Quantum Max Cut on a wheel of 12 with spokes to alternate sites

On 13 qubits, hᵢⱼ = (1 − SWAPᵢⱼ)/2 projects on a singlet. Bound the top eigenvalue λ of Σ hᵢⱼ over the 18 edges 1–2, 1–12, 1–13, 2–3, 3–4, 3–13, 4–5, 5–6, 5–13, 6–7, 7–8, 7–13, 8–9, 9–10, 9–13, 10–11, 11–12, 11–13.

Bounds are rounded outwards (lower ones down, upper ones up). Percentages come from the printed bounds, and the share of λ that the matching achieves is rounded down.

Any state's score bounds λ from below. A maximum cut, {1,3,5,7,9,11} | {2,4,6,8,10,12,13}, takes every edge, and scores 18/2 as a product state. Singlets on the matching 1–13, 2–3, 4–5, 6–7, 8–9, 10–11 leave 1/4 on the other edges, and score 6 + 12/4 = 9.

From above, a star of d edges has Σh ≤ (d+1)/2, so the positive parts of 2⟨h⟩ − 1 form a fractional matching. Its dual, yᵢ + yⱼ ≥ 1 with y = 1 on {1,3,5,7,9,11} (0 elsewhere), gives λ ≤ (18 + 6)/2 = 12.

Squares of Hermitian operators are nonnegative, and expand by h² = h and {hᵢⱼ, hᵢₖ} = (hᵢⱼ + hᵢₖ − hⱼₖ)/2. Images are under the 12 symmetries generated by (2 12)(3 11)(4 10)(5 9)(6 8) and (1 3)(4 12)(5 11)(6 10)(7 9).
  (9 − 5(h₁,₂ + h₁,₁₂) − 3h₁,₁₃)² = 81 − 45(h₁,₂ + h₁,₁₂) − 30h₁,₁₃ − 12.5h₂,₁₂ − 7.5(h₂,₁₃ + h₁₂,₁₃), weight 14, 6 images
  (7 − 2(h₁,₁₃ + h₃,₁₃ + h₅,₁₃ + h₇,₁₃ + h₉,₁₃ + h₁₁,₁₃))² ≤ 49 − 14(h₁,₁₃ + h₃,₁₃ + h₅,₁₃ + h₇,₁₃ + h₉,₁₃ + h₁₁,₁₃) (non-edges dropped), weight 15
The weighted sum is ≥ 0, with constant 6×14×81 + 15×49 = 7539. Dropping non-edges, each coefficient of −h should reach 630:
  12 edges like 1–2: 14×45 = 630
  1–13, 3–13, 5–13, 7–13, 9–13, 11–13: 14×30 + 15×14 = 630
So λ ≤ 7539/630 < 11.9667.

Diagonalization certifies 11.4168 ≤ λ ≤ 11.4169. Measured from the lower end, the stars are 5.1% off and these squares 4.8%. At level k of a hierarchy, a semidefinite program finds the best sum of squares of degree-k polynomials in Paulis or swaps:
  Pauli level 1 (11 moments): λ ≤ 18.0001, 58% off
  swap level 1 (216 moments): λ ≤ 11.5925, 1.5% off
  Pauli level 2 (216 moments, 0.2 s): λ ≤ 11.4934, 0.67% off
  swap level 1 plus products of two edges (716 moments, 1 s): λ ≤ 11.4218, 0.044% off

Uncertified ⟨h⟩ at swap level 1 (in brackets, the top eigenstate), for one edge of each symmetry class: 0.69 (0.68) on 1–2, 0.55 (0.55) on 1–13.

Total spin 13/2 scores 0. For each lower total spin S, the top eigenvalue, and its bound from swap level 1 with ⟨hS²⟩ = S(S+1)⟨h⟩ imposed:
  S = 11/2, irrep [12,1], dimension 13 − 1 = 12: x/2 ≈ 3.781, where x² − 11x + 26 = 0; bound 3.781
  S = 9/2, irrep [11,2], dimension 78 − 13 = 65: 5.922; bound 6.125
  S = 7/2, irrep [10,3], dimension 286 − 78 = 208: 7.841; bound 8.237
  S = 5/2, irrep [9,4], dimension 715 − 286 = 429: 9.468; bound 9.901
  S = 3/2, irrep [8,5], dimension 1287 − 715 = 572: 10.694; bound 10.995
  S = 1/2, irrep [7,6], dimension 1716 − 1287 = 429: 11.417; bound 11.592
Only S = 1/2 has a bound reaching λ.

By the printed squares alone, the matching achieves 9/11.9667 ≥ 75.2% of λ.